What does it cost to align the spins of Ho²²⁺?

Ho²²⁺ (rhodium-like holmium) has 45 electrons and a fixed nucleus, with H = Σᵢ(−½∇ᵢ² − 67/rᵢ) + W (continuum, nonrelativistic, atomic units), where W sums 1/rᵢⱼ over 990 pairs. Bound the lowest energy E(S) at total spin S = 1/2, 7/2, 15/2, 21/2, 27/2, 33/2, 35/2, 43/2 and 45/2, and compare it with the ground state's, E₀.

Bounds, including those on the percentage cost of full polarization, are rounded outwards (lower ones down, upper ones up). Gaps and percentages come from the printed numbers.

The Hartree–Fock determinant [Kr] 4d⁹ ²D gives E₀ ≤ −11873. A multiplet of spin S or more has a component with 45/2 + S electrons up and 45/2 − S down, which fill levels separately. Without W, shell n holds n² of each at −2244.5/n²:

S | up, by shell | down, by shell | Σ 1/(2n²) | E(S) ≥
1/2 | 1 + 4 + 9 + 9 | 1 + 4 + 9 + 8 | 113/32 | −15852
7/2 | 1 + 4 + 9 + 12 | 1 + 4 + 9 + 5 | 113/32 | −15852
15/2 | 1 + 4 + 9 + 16 | 1 + 4 + 9 + 1 | 113/32 | −15852
21/2 | 1 + 4 + 9 + 16 + 3 | 1 + 4 + 7 | 776/225 | −15483
27/2 | 1 + 4 + 9 + 16 + 6 | 1 + 4 + 4 | 752/225 | −15004
33/2 | 1 + 4 + 9 + 16 + 9 | 1 + 4 + 1 | 728/225 | −14525
35/2 | 1 + 4 + 9 + 16 + 10 | 1 + 4 | 16/5 | −14365
43/2 | 1 + 4 + 9 + 16 + 14 | 1 | 139/50 | −12480
45/2 | 1 + 4 + 9 + 16 + 15 | 0 | 23/10 | −10325

This already excludes S = 45/2 for the ground state. Smearing the 45 electrons to Gaussians of width s lowers their repulsion, and their difference from a screening charge (charges q shaped like exp(−r²/a²)) has a positive Coulomb energy. Dropping that square gives Onsager's inequality W ≥ Σᵢu(rᵢ) − D, with u(r) = maxₛ[Σq erf(r/√(a² + s²))/r − 1/(√(2π)s)] and D = ΣΣqq′/√(π(a² + a′²)). That leaves independent electrons, whose lowest levels we add up. In −½∇² − 67/r + u with no condition on the spin, (q, a) = (1.7, 0.022), (5.7, 0.062), (16.2, 0.16), (21.3, 0.44) gives D ≤ 3525.71 and, per electron, the lower bounds 1s² −1948.79, 2s² −337.74, 2p⁶ −324.51, 3s² −95.59, 3p⁶ −89.45, 3d¹⁰ −77.72, 4s² −36.68, 4p⁶ −34.09, 4d⁹ −29.35, so E₀ ≥ −8567.25 − 3525.71 ≥ −12093.

Refitting the screening for each S, and taking a determinant of that spin, brackets each excitation energy:

S | determinant | E(S) ≤ | E(S) ≥ | E(S) − E₀
1/2 | [Kr] 4d⁹ | −11873 | −12093 | 0 to 220
7/2 | [Kr] 4d⁶ 4f³ | −11856 | −12075 | 0 to 237
15/2 | [Ar] 3d¹⁰ 4s² 4p³ 4d⁵ 4f⁷ | −11822 | −12037 | 0 to 271
21/2 | [Ar] 3d⁸ 4s 4p³ 4d⁵ 4f⁷ 5s 5p² | −11689 | −11895 | 0 to 404
27/2 | [Ar] 3d⁵ 4s 4p³ 4d⁵ 4f⁷ 5s 5p³ 5d² | −11497 | −11689 | 184 to 596
33/2 | [Ne] 3s² 3p³ 3d⁵ 4s 4p³ 4d⁵ 4f⁷ 5s 5p³ 5d⁵ | −11257 | −11435 | 438 to 836
35/2 | [Ne] 3s 3p³ 3d⁵ 4s 4p³ 4d⁵ 4f⁷ 5s 5p³ 5d⁵ 5f | −11167 | −11339 | 534 to 926
43/2 | 1s² 2s 2p³ 3s 3p³ 3d⁵ 4s 4p³ 4d⁵ 4f⁷ 5s 5p³ 5d⁵ 5f⁵ | −9798 | −9927 | 1946 to 2295
45/2 | 1s 2s 2p³ 3s 3p³ 3d⁵ 4s 4p³ 4d⁵ 4f⁷ 5s 5p³ 5d⁵ 5f⁶ | −7802 | −7906 | 3967 to 4291

Here are the certificates for four of these rows. For S = 21/2, (q, a) = (1.9, 0.023), (6.8, 0.069), (16.9, 0.19), (18.9, 0.49) and D ≤ 3313.21 (the unrounded sum of self-energies near 62.6, 267, 600, 291 and cross terms near 200, 189, 82.6, 641, 293, 686). For S = 27/2, (q, a) = (2.1, 0.024), (7.7, 0.074), (17, 0.22), (17.8, 0.57) and D ≤ 3093.54 (the unrounded sum of self-energies near 73.3, 320, 524, 222 and cross terms near 235, 182, 73.9, 636, 269, 559). For S = 35/2, (q, a) = (2.3, 0.025), (9, 0.083), (15.7, 0.26), (17.8, 0.66) and D ≤ 2839.34 (the unrounded sum of self-energies near 84.4, 389, 378, 192 and cross terms near 269, 156, 69.9, 584, 272, 445). For S = 45/2, (q, a) = (1.8, 0.036), (5.7, 0.1), (16.2, 0.26), (21.2, 0.67) and D ≤ 2248.83 (the unrounded sum of self-energies near 35.9, 130, 403, 268 and cross terms near 109, 125, 64.2, 374, 201, 539). Lower bounds on the filled levels:

subshell | S = 21/2 | S = 27/2 | S = 35/2 | S = 45/2
1s | 1↑ 1↓ −1959.32 | 1↑ 1↓ −1968.53 | 1↑ 1↓ −1981.12 | 1↑ −2051.73
2s | 1↑ 1↓ −346.06 | 1↑ 1↓ −354.71 | 1↑ 1↓ −364.92 | 1↑ −399.88
2p | 3↑ 3↓ −333.32 | 3↑ 3↓ −342.18 | 3↑ 3↓ −352.83 | 3↑ −393.15
3s | 1↑ 1↓ −100.04 | 1↑ 1↓ −105.52 | 1↑ −112.38 | 1↑ −125.96
3p | 3↑ 3↓ −94.14 | 3↑ 3↓ −99.87 | 3↑ −107.02 | 3↑ −122.04
3d | 5↑ 3↓ −83.05 | 5↑ −89.50 | 5↑ −97.29 | 5↑ −114.29
4s | 1↑ −38.80 | 1↑ −41.16 | 1↑ −44.23 | 1↑ −49.19
4p | 3↑ −36.23 | 3↑ −38.63 | 3↑ −41.77 | 3↑ −47.09
4d | 5↑ −31.54 | 5↑ −34.04 | 5↑ −37.33 | 5↑ −42.97
4f | 7↑ −25.49 | 7↑ −28.13 | 7↑ −31.81 | 7↑ −37.12
5s | 1↑ −19.82 | 1↑ −20.60 | 1↑ −21.67 | 1↑ −23.37
5p | 2↑ −18.69 | 3↑ −19.46 | 3↑ −20.53 | 3↑ −22.31
5d | empty | 2↑ −17.42 | 5↑ −18.49 | 5↑ −20.28
5f | empty | empty | 1↑ −15.99 | 6↑ −17.51

So E(21/2) ≥ −8580.82 − 3313.21 ≥ −11895, E(27/2) ≥ −8595.30 − 3093.54 ≥ −11689, E(35/2) ≥ −8499.51 − 2839.34 ≥ −11339 and E(45/2) ≥ −5656.50 − 2248.83 ≥ −7906. As −11689 > −11873, every ground state of Ho²²⁺ has S ≤ 25/2. S = 21/2 is not excluded: its determinant is 184 above the best one, but its gap is 206. Between neighbouring rows the bounds prove E(27/2) < E(33/2), E(35/2) < E(43/2) and E(43/2) < E(45/2).

Each gap, split by evaluating the steps in the determinant, against its exchange energy X (uncertified):

S | gap | smearing loss | dropped square | the rest | X | gap/X
1/2 | 220 | 96 | 121 | 3 | 233 | 0.94
7/2 | 219 | 95 | 121 | 3 | 233 | 0.94
15/2 | 215 | 93 | 119 | 3 | 236 | 0.91
21/2 | 206 | 89 | 114 | 3 | 230 | 0.90
27/2 | 192 | 83 | 108 | 1 | 223 | 0.86
33/2 | 178 | 75 | 101 | 2 | 220 | 0.81
35/2 | 172 | 73 | 97 | 2 | 220 | 0.78
43/2 | 129 | 53 | 74 | 2 | 201 | 0.64
45/2 | 104 | 38 | 64 | 2 | 185 | 0.56

From S = 1/2 to 45/2 the antiparallel pairs, which no Fermi hole keeps apart, go from 506 to 0, and the smearing loss from 41% to 21% of X. Full polarization costs between 33.4% and 35.5% of the total binding energy.